Binary alloy on the pyrochlore lattice, with V₁, V₂, W₁ and W₂

The infinite pyrochlore lattice has sites (0,0,0), (1,1,0), (1,0,1), (0,1,1), repeated with periods (2,2,0), (2,0,2) and (0,2,2), with metric R² = x² + y² + z². Each site has an occupation n = 0 or 1, and H = Σ V nᵢnⱼ + Σ W nᵢnⱼnₖ, counting each pair once, with couplings labelled by symmetry class. A solute atom has n = 1, and a host atom n = 0. W₁ acts on every image of the equilateral triangle (0,0,0), (1,1,0), (1,0,1) (2 per site). W₂ acts on every image of the triangle (−1,−1,0), (0,0,0), (1,0,1) (6 per site).

class | R² | example | pairs per site
1 | 2 | (0,0,0) to (1,1,0) | 3
2 | 6 | (0,0,0) to (2,−1,1) | 6

Bound the least energy per site E₀ at each concentration θ from 0 to 1, for (V₁, V₂, W₁, W₂) = (6, 3, 3, −2) and (−4, 2, 1, 1).

With spatial averages θ = ⟨n⟩, P = ⟨nᵢnⱼ⟩ and T = ⟨nᵢnⱼnₖ⟩, the energy per site is E = 3V₁P₁ + 6V₂P₂ + 2W₁T₁ + 6W₂T₂. An inequality that holds in every state of a small cluster can be averaged over all the cluster's symmetry images. That makes it a linear constraint on these moments in any configuration, periodic or not. Below, a, b, c, … are the values on a cluster's sites, in order, and brackets give the classes of their pairs. Coexisting domains of two structures attain the chord between their points (θ, E). Kanamori's method proves a chord to be E₀ by writing E minus the chord as a sum of nonnegative terms.

For (6, 3, 3, −2), E = 18P₁ + 18P₂ + 6T₁ − 12T₂. A search of periodic cells suggests these structures, with moments (θ, P₁, P₂, T₁, T₂):
I: the pure host; (0, 0, 0, 0, 0); E = 0
II: solute atoms only where x + y + z ≡ 0 mod 4 (4-site cell, space group R-3m); (1/4, 0, 0, 0, 0); E = 0
III: solute atoms only where y ≡ 0 mod 2 (4-site cell, space group Imma); (1/2, 1/6, 1/6, 0, 0); E = 6
IV: host atoms only where 3x − z ≡ 0, 1, 7, 8 mod 10 (20-site cell, space group I4₁/a); (3/5, 2/5, 4/15, 1/5, 4/15); E = 10
V: host atoms only where x + y + z ≡ 0 mod 4 (4-site cell, space group R-3m); (3/4, 1/2, 1/2, 1/4, 1/4); E = 33/2
VI: the pure solute; (1, 1, 1, 1, 1); E = 30

On the triangle a (−1,−1,0), b (0,0,0), c (1,0,1) [ac in class 2; abc in T₂], L₁ = ⟨ac(1−b)⟩ = P₂ − T₂ ≥ 0.
Chord I–II is exact, as E = 12L₁ + 18P₁ + 6P₂ + 6T₁ ≥ 0.
On the 7-site cluster a (2,1,−1), b (1,2,−1), c (0,0,0), d (1,1,0), e (2,2,0), f (1,0,1), g (0,1,1), add these lines, whose means follow the arrows:
  −(a + b + c + e + f + g) − 2d → −8θ
  ad + bd + cd + de + df + dg → 6P₁
  ac + af + bc + bg + ef + eg → 6P₂
  abe + cfg → 2T₁
  −(acd + adf + bcd + bdg + def + deg) → −6T₂
Over 2⁷ states the least sum is −2, so L₂ = 1 − 4θ + 3P₁ + 3P₂ + T₁ − 3T₂ ≥ 0.
Chord II–III is exact, as E − (24θ − 6) = 6L₂ + 6T₂ ≥ 0.
On (2,2,0), (1,0,1), (3,1,2) [all pairs in class 2], the integer N = a+b+c has ⟨N⟩ = 3θ and ⟨N²⟩ = 3θ + 6P₂, so (N−1)(N−2) ≥ 0 gives L₃ = 1 − 3θ + 3P₂ ≥ 0.
On (−1,−1,0), (0,0,0), (1,0,1) [ab, bc in class 1; ac in 2; abc in T₂], L₄ = ⟨(1−a)(1−b)(1−c)⟩ = 1 − 3θ + 2P₁ + P₂ − T₂ ≥ 0.
On the regular tetrahedron a (0,0,0), b (1,1,0), c (1,0,1), d (0,1,1), add:
  a + b + c + d → 4θ
  −2(ab + ac + ad + bc + bd + cd) → −12P₁
  3(abc + abd + acd + bcd) → 12T₁
Over 2⁴ states the least sum is 0, so L₅ = θ − 3P₁ + 3T₁ ≥ 0.
Chord III–IV is exact, as E − (40θ − 14) = 2L₃ + 12L₄ + 2L₅ ≥ 0.
On a (3,0,−1), b (2,1,−1), c (3,−1,0), d (0,0,0), e (4,0,0), f (1,1,0), g (2,2,0), k (2,−1,1), l (1,0,1), m (0,1,1), o (4,1,1), p (3,2,1), r (2,0,2), s (3,1,2), add:
  4(f + l) − (b + g + k + r) − 2(a + c + e + o + p + s) → −8θ
  −(ab + ae + ce + ck + gp + op + os + rs) − 2(ac + bg + kr + ps) − 3(bf + fg + kl + lr) − 4(df + dl + fm + lm) − 8fl → −52P₁
  af + ag + ak + ao + bc + be + bl + bp + cl + co + cr + ek + ep + es + fk + fp + fr + gl + go + gs + ks + ls + or + pr → 24P₂
  4(dfl + flm) + 2(ace + dfm + dlm + ops) → 16T₁
  2(bdf + dkl + fgm + lmr) + abf + abg + bfl + bgp + ckl + ckr + fgl + fgp + fkl + flr + krs + lrs − (abe + cek + gop + ors) → 16T₂
Over 2¹⁴ states the least sum is −12, so L₆ = 3 − 2θ − 13P₁ + 6P₂ + 4T₁ + 4T₂ ≥ 0.
On a (2,0,−2), b (0,2,−2), c (0,−1,−1), d (−1,0,−1), e (3,0,−1), f (2,1,−1), g (1,2,−1), k (0,3,−1), l (0,0,0), m (1,1,0), o (2,2,0), p (2,−1,1), r (1,0,1), s (0,1,1), t (−1,2,1), u (3,2,1), v (2,3,1), w (2,0,2), β (0,2,2), add:
  −2(a + b + c + d + e + f + g + k + l + o + p + r + s + t + u + v + w + β) → −36θ
  −4(fm + gm + lm + mo + mr + ms) → −24P₁
  ac + ag + am + bd + bf + bm + cm + cr + dm + ds + em + eo + ep + fu + gv + km + ko + kt + lp + lt + mp + mt + mu + mv + mw + mβ + rβ + sw + uw + vβ → 30P₂
  2(fgm + fmo + gmo + lmr + lms + mrs) → 12T₁
  2(flm + fmr + glm + gms + mor + mos) → 12T₂
Over 2¹⁹ states the least sum is −18, so L₇ = 3 − 6θ − 4P₁ + 5P₂ + 2T₁ + 2T₂ ≥ 0.
On a cluster of 18 sites, optimized weights (not listed), checked on all 2¹⁸ states, give L₈ = 23 − 33θ − 60P₁ + 51P₂ + 16T₁ + 15T₂ ≥ 0.
Chord IV–V is not proved: E − ((130/3)θ − 8162/509) = (7076/509)L₄ + (2074/1527)L₅ + (124/509)L₆ + (146/509)L₇ + (12/509)L₈ ≥ 0 falls 18/509 short, at moments (321/509, 211/509, 157/509, 104/509, 125/509) for which no structure was found.
On (0,0,0), (2,−1,1) [in class 2], L₉ = ⟨(1−a)(1−b)⟩ = 1 − 2θ + P₂ ≥ 0.
On (0,0,0), (1,1,0) [in class 1], L₁₀ = ⟨(1−a)(1−b)⟩ = 1 − 2θ + P₁ ≥ 0.
On (0,0,0), (1,1,0), (1,0,1) [all pairs in class 1; abc in T₁], ⟨a(1−b)(1−c) + b(1−a)(1−c) + c(1−a)(1−b)⟩ = 3θ − 6P₁ + 3T₁, so L₁₁ = θ − 2P₁ + T₁ ≥ 0.
Chord V–VI is exact, as E − (54θ − 24) = 12L₄ + 6L₉ + 6L₁₀ + 6L₁₁ ≥ 0.

The formation energies E − 30θ are −15/2 (II), −9 (III), −8 (IV) and −6 (V). A linear program at fixed θ also bounds E₀, starting from the range that the one-site moment leaves each term alone (Fréchet's inequalities). The table gives its bound at the θ of II, III, IV and V as larger clusters are admitted, and the worst gap there, relative to the 9/4 by which III beats a random arrangement with the same θ, which has E = 33/4.

θ | 1/4 | 1/2 | 3/5 | 3/4 | gap
each term alone (Fréchet) | −3 | −6 | 0 | 21/2 | 533%
plus L on ≤ 3 sites | 0 | 11/2 | 47/5 | 33/2 | 27%
plus L on ≤ 4 sites | 0 | 6 | 10 | 33/2 | 0
plus L on ≤ 7 sites | 0 | 6 | 10 | 33/2 | 0
plus L on ≤ 14 sites | 0 | 6 | 10 | 33/2 | 0
plus L on ≤ 18 sites | 0 | 6 | 10 | 33/2 | 0
plus L on ≤ 19 sites | 0 | 6 | 10 | 33/2 | 0

For (−4, 2, 1, 1), E = −12P₁ + 12P₂ + 2T₁ + 6T₂. The candidates are:
I: θ = 0, E = 0
VII: solute atoms only at (0,0,0), (3,3,0), (3,0,3), (0,3,3), with periods (4,0,0), (0,4,0), (0,0,4) (16-site cell, space group P-43m); (1/4, 1/8, 0, 1/8, 0); E = −5/4
VIII: solute atoms only where z ≡ 0 mod 3 (12-site cell, space group I4₁/amd); (1/3, 1/9, 0, 0, 0); E = −4/3
IX: solute atoms only where 3x − z ≡ 0, 1, 7, 8 mod 10 (20-site cell, space group I4₁/a); (2/5, 1/5, 1/15, 1/5, 0); E = −6/5
X: host atoms only where z ≡ 0 mod 3 (12-site cell, space group I4₁/amd); (2/3, 4/9, 1/3, 1/3, 2/9); E = 2/3
V: θ = 3/4, E = 2
VI: θ = 1, E = 8

On (−1,−1,0), (0,0,0), (1,0,1) [ab, bc in class 1; abc in T₂], L₁₂ = ⟨b(1−a)(1−c)⟩ = θ − 2P₁ + T₂ ≥ 0.
On the tetrahedron a (−1,−1,0), b (0,0,0), c (1,0,1), d (0,1,1) [ab, bc, bd in class 1; abc, abd in T₂; bcd in T₁], L₁₃ = ⟨abcd + b(1−a)(1−c)(1−d)⟩ = θ − 3P₁ + T₁ + 2T₂ ≥ 0.
Chord I–VII is exact, as E + 5θ = L₁ + 3L₁₂ + 2L₁₃ + 11P₂ ≥ 0.
On a cluster of 19 sites, optimized weights (not listed), checked on all 2¹⁹ states, give L₁₄ = 16 − 15θ − 99P₁ + 192P₂ + T₁ − 9T₂ ≥ 0.
Chord VII–VIII is exact, as E − (−θ − 1) = (31/16)L₁₃ + (1/16)L₁₄ + (43/16)T₂ ≥ 0.
On a (1,1,0), b (2,2,0), c (0,1,1), d (3,2,1), e (2,0,2), f (1,3,2), add:
  −(e + f) → −2θ
  −(ab + ac + bd) → −3P₁
  ad + ae + bc + bf + cf + de → 6P₂
  ef − cd → 0, in a further class 4, with R² = 10
  abd → T₂
Over 2⁶ states the least sum is −1, so L₁₅ = 1 − 2θ − 3P₁ + 6P₂ + T₂ ≥ 0.
Chord VIII–IX is exact, as E − (2θ − 2) = 2L₁₃ + 2L₁₅ ≥ 0.
On a (3,0,−1), b (2,1,−1), c (0,0,0), d (1,1,0), e (2,2,0), f (2,−1,1), g (1,0,1), add:
  b + d + g − (a + f) → θ
  −(ab + be + cd + cg + de + fg) − 2(bd + dg) → −10P₁
  ad + af + df → 3P₂
  bde + cdg → 2T₁
  abe + bcd + bdg + cfg + deg → 5T₂
Over 2⁷ states the least sum is −1, so L₁₆ = 1 + θ − 10P₁ + 3P₂ + 2T₁ + 5T₂ ≥ 0.
Chord IX–X is exact, as E − (7θ − 4) = 3L₃ + L₁₂ + L₁₆ ≥ 0.
Chord X–V is exact, as E − (16θ − 10) = L₇ + 7L₉ + 4L₁₂ ≥ 0.
Chord V–VI is exact, as E − (24θ − 16) = 12L₉ + 4L₁₀ + 2L₁₁ + 6L₁₂ ≥ 0.
The formation energies E − 8θ are −13/4 (VII), −4 (VIII), −22/5 (IX), −14/3 (X) and −4 (V).

The searches whose results were kept took 9 s.